An off-centre donor in a flat parabolic dot

The confinement has ω_x = 2 and ω_y = 2. In effective atomic units and without spin, H = ½p² + 2(x − 1)² + 2y² − 1/r. Enclose E, the lowest level with even parity under y → −y, in the 2D continuum.

Bounds, including intermediate ones, are rounded outwards (lower ones down, upper ones up), and each ε up to which W ≥ 0 is proved is rounded down. Gaps and percentages come from the printed numbers.

Expanded, H = H₀ − 1/r with H₀ = ½p² + 2r² − 4x + 2. Its normal modes have Ω = 2 along x; Ω = 2 along y. So its spectrum in the sector starts at E₀ = 2.

Dropping the harmonic terms leaves the Coulomb level n = 1/2, so E ≥ −2. Giving 0.43p² to the attraction puts its level n = 1/2 at −2/0.86. Then H₀ − 0.43p² starts at 2·√0.14 ≥ 0.748. Together, E ≥ −1.578. From above, the trial function e^(−λr) with n, abs(m) = 1/2, 0 has ⟨H⟩ = 0.5λ² − 2λ + 2 + 3/λ², and λ = 2.4 gives E ≤ 0.601.

To prove E ≥ ε, show that H − ε has no negative eigenvalue. For a share t of the kinetic energy, write H − ε = [t(p² + λ²)/2 − 1/r] + W. The bracket is diagonal in the Sturmians, which are Coulomb functions with the common exponent λ and ⟨1/r⟩ = 1. Its entries are tλn − 1, with n = radial nodes + |m| + ½, so only the first few are negative. If W ≥ 0, then W ≥ WP(PWP)⁻¹PW for any projector P (Aronszajn), and with P on a few Sturmians that leaves a finite matrix. For one function φ, with w = ⟨s, Wφ⟩ on each Sturmian s, the determinant changes sign, so that one negative eigenvalue is lifted, if ⟨φ, Wφ⟩ + Σw²/(tλn − 1) < 0. Sturmians left out of a table have w = 0.

Take t = 0.39, λ = 3 and ε = −0.21. Then H₀ − 0.195p² starts at 2·√0.61 ≥ 1.5620. That is at least ε + tλ²/2 = 1.545, so W ≥ 0. For the single Sturmian φ with n, abs(m) = 1/2, 0,
  Wφ = [0.915/r − 2.29 + 2r² − 4x]φ.
The table has each operator's element between s and φ at λ = 1. By scaling, w is their sum with the weights −2.29/3 ≈ −0.76333, 2/3³ ≈ 0.074074 and −4/3² ≈ −0.44444, plus 0.915 for s = φ.
s (n, abs(m)) | overlap | r² | x | w | tλn − 1 | w²/(tλn − 1)
1/2, 0 | 1/2 | 3/4 | 0 | 0.5889 | −0.415 | −0.8357
3/2, 0 | −1/2 | −9/4 | 0 | 0.2150 | 0.755 | 0.06123
3/2, 1 | 0 | 0 | 3/4 | −0.3333 | 0.755 | 0.1471
5/2, 0 | 0 | 9/4 | 0 | 0.1667 | 1.925 | 0.01444
5/2, 1 | 0 | 0 | −√3/4 | 0.1924 | 1.925 | 0.01923
7/2, 0 | 0 | −3/4 | 0 | −0.05556 | 3.095 | 0.0010
The last column and ⟨φ, Wφ⟩ = 0.5889 add up to −0.0038 < 0. That lifts the bracket's only negative entry, so E ≥ −0.21.

A mixture φ = Σ c·s does better, at t = 0.47, λ = 2.5 and ε = −0.04. Then H₀ − 0.235p² starts at 2·√0.53 ≥ 1.4560. That covers ε + tλ²/2 = 1.42875. With ⟨X⟩ for ⟨s, Xφ⟩ at λ = 2.5,
  w = ⟨s, Wφ⟩ = 1.325·n·c − 1.085⟨1⟩ + 2⟨r²⟩ − 4⟨x⟩.
s (n, abs(m)) | c | ⟨1⟩ | ⟨r²⟩ | ⟨x⟩ | w | tλn − 1 | w²/(tλn − 1)
1/2, 0 | 8 | 1.600 | 0.3840 | 0.1200 | 3.852 | −0.4125 | −35.97
3/2, 0 | 0 | −1.600 | −1.152 | −0.3600 | 0.8720 | 0.7625 | 0.9972
3/2, 1 | 1 | 0.6000 | 0.4800 | 0.9600 | −1.544 | 0.7625 | 3.126
5/2, 0 | 0 | 0 | 1.152 | 0.3600 | 0.8640 | 1.9375 | 0.3853
5/2, 1 | 0 | −0.3464 | −0.8314 | −0.5543 | 0.9302 | 1.9375 | 0.4466
5/2, 2 | 0 | 0 | 0 | 0.3464 | −1.386 | 1.9375 | 0.9915
7/2, 0 | 0 | 0 | −0.3840 | −0.1200 | −0.2880 | 3.1125 | 0.027
7/2, 1 | 0 | 0 | 0.5879 | 0 | 1.176 | 3.1125 | 0.4443
7/2, 2 | 0 | 0 | 0 | −0.1549 | 0.6196 | 3.1125 | 0.12
9/2, 1 | 0 | 0 | −0.1518 | 0 | −0.3036 | 4.2875 | 0.021
Here Σ cw = 29.27 and the last column sums to −29.41. Their total is negative, so E ≥ −0.04.

Now P takes all Sturmians with n ≤ N. The upper bound is Rayleigh–Ritz's in the same shells, with its own λ, and both are checked in interval arithmetic.
N | functions | λ | t | lower | upper | gap/binding | seconds, given λ
1/2 | 1 | 3 | 0.39 | −0.21 | 0.61 | 0.41 | 0.03
3/2 | 3 | 2.4 | 0.5 | −0.031 | 0.13 | 0.081 | 0.01
5/2 | 6 | 3.5 | 0.276 | 0.008 | 0.048 | 0.020 | 0.04
9/2 | 15 | 3.5 | 0.2747 | 0.02014 | 0.0228 | 0.0013 | 0.05
13/2 | 28 | 3.5 | 0.2746 | 0.020850 | 0.02108 | 1.2e-4 | 0.07
19/2 | 55 | 5 | 0.1461 | 0.0209048 | 0.0209143 | 4.8e-6 | 0.08
27/2 | 105 | 5 | 0.14 | 0.020912155 | 0.020912208 | 2.7e-8 | 0.06
The binding energy obeys 1.979087792 ≤ E₀ − E ≤ 1.979087845, and relative gaps use its lower end. The earlier lower bounds fall short of the best upper one by 102% (free atom), 81% (shared kinetic energy), 12% (one-function projection) and 3.1% (mixture). For a host like InP (mass 0.08, permittivity 12.5) the energy unit is 13.9 meV, so this level lies about 27.5 meV below E₀.

Perturbation theory from −2 adds 2.75 at first order, and −159/256 (|m| = 0) and −1.3125 (|m| = 1) at second order. Its total, −1.18, is below the best lower bound by 61% of the binding energy.

Keeping only the lowest angular momenta, at N = 13/2 and the same λ, with t searched afresh:
max abs(m) | its weight in ψ at N = 27/2 (uncertified) | lower | upper
0 | 0.8439 | −0.17 | 0.55
1 | 0.1406 | 0.0109 | 0.094
2 | 0.0141 | 0.02027 | 0.0302
3 | 0.0013 | 0.02081 | 0.0220
4 | 1.0e-4 | 0.020847 | 0.02115

At N = 13/2 and λ = 3.5, a small t leaves more Sturmians with tλn < 1, and a large t makes W ≥ 0 fail sooner:
t | 1/(tλ) | W ≥ 0 is proved up to ε = | lower
0.03 | 9.52 | 1.786 | none found
0.07 | 4.08 | 1.499 | 0.0152
0.2 | 1.43 | 0.563 | 0.02000
0.2746 | 1.04 | 0.021 | 0.020850
0.54 | 0.529 | −1.952 | −1.96

The best Ritz function's moments (uncertified), with the first trial's in brackets, are ⟨1/r⟩ ≈ 3.60 (4.80), ⟨x²⟩ ≈ 0.322 (0.130), ⟨y²⟩ ≈ 0.140 (0.130) and ⟨x⟩ ≈ 0.338 (0).

Other levels, bounded the same way:
sector | level | lower | upper | level − E ≥ | ≤
odd in y | 1 | 3.1008 | 3.1009 | 3.0798 | 3.0800

The sector's lowest level of H + gx is concave in g, and its slope is the mean ⟨x⟩. So the chords between lower bounds at ±g and E ≤ 0.020912208 enclose that mean.
g | lower at g | lower at −g | mean ≥ | ≤
1 | 0.280116603 | −0.449475210 | 0.25 | 0.48
0.1 | 0.053713706 | −0.013863071 | 0.328 | 0.348
0.01 | 0.024278552 | 0.017526036 | 0.3366 | 0.3387